Casimir inequalities for the spin-(3/2, ½) Heisenberg bond-alternating chain

Each cell n ∈ ℤ has spins aₙ and bₙ of lengths 3/2 and ½ (ħ = 1), and

H = Σₙ [−2 aₙ·bₙ + 3 bₙ·aₙ₊₁].

Bound the ground-state energy per cell, e, in exact rationals by adding angular momenta.

Bounds and percentage ranges are rounded outwards (lower ends down, upper ends up). The gap and percentages come from the printed bounds.

Averaged over n, let x = ⟨aₙ·bₙ⟩ and y = ⟨bₙ·aₙ₊₁⟩, so that e = −2x + 3y. A block here is two groups of spins, with one coupling inside each and one between them. The pairs in a group of total length A add up to [A(A + 1) − Σs(s + 1)]/2, and groups of lengths A ≥ B have a scalar product in [−B(A + 1), AB]. A block's lowest level is a linear inequality on the means, and a linear program combines these.

Single bonds give x ≤ 3/4 and y ≥ −5/4, so e ≥ −3/2 − 15/4 = −21/4 = −5.25. Such blocks of three, four, five or six gain nothing in x and y alone.

All two-group blocks of up to six among seven consecutive spins (ordered a₁, b₁, a₂, …), with 12 unknowns, stay at −21/4.

From above, take products of blocks in which two groups at full length are coupled to their least total spin. The projection theorem gives the moments, and a bond between blocks has their product. Periods of 1, 2, 3 and 4 cells were searched.
- Single spins, repeated every two cells: point a₁, b₁ up and a₂, b₂ down. Then x = 3/4 and y = −3/4, so e ≤ −15/4 = −3.75.
- Pairs, repeated every two cells: couple a₂ with b₁ to total spin 1, pointing down, so that ⟨b₁·a₂⟩ = −5/4, ⟨aᶻ₂⟩ = −5/4 and ⟨bᶻ₁⟩ = 1/4; likewise a₃ with b₂, pointing up. Then x = 5/16 and y = −5/4, so e ≤ −35/8 = −4.375.
- Up to five spins: nothing lower was found.

Numerically, weighted clusters of 9 spins certify e ≥ −4.877 (0.3 s for the best cluster tried), and a matrix-product state of bond dimension 32 certifies e ≤ −4.832 (1 s). The gap between the rational bounds −21/4 and −35/8 is 0.875, about 18% of |e| ≈ 4.832. By the numerical bounds, the rational lower bound's own error is 42 to 48% of that gap.

The matrix-product state has x = 0.6139 and y = −1.2017 (uncertified). Its excess over −21/4 is the sum of each inequality's slack times its multiplier:

inequality | slack | multiplier | product
x ≤ 3/4 | 0.1361 | 2 | 0.2722
y ≥ −5/4 | 0.0483 | 3 | 0.1449

These products, from the rounded means, add up to 0.4171.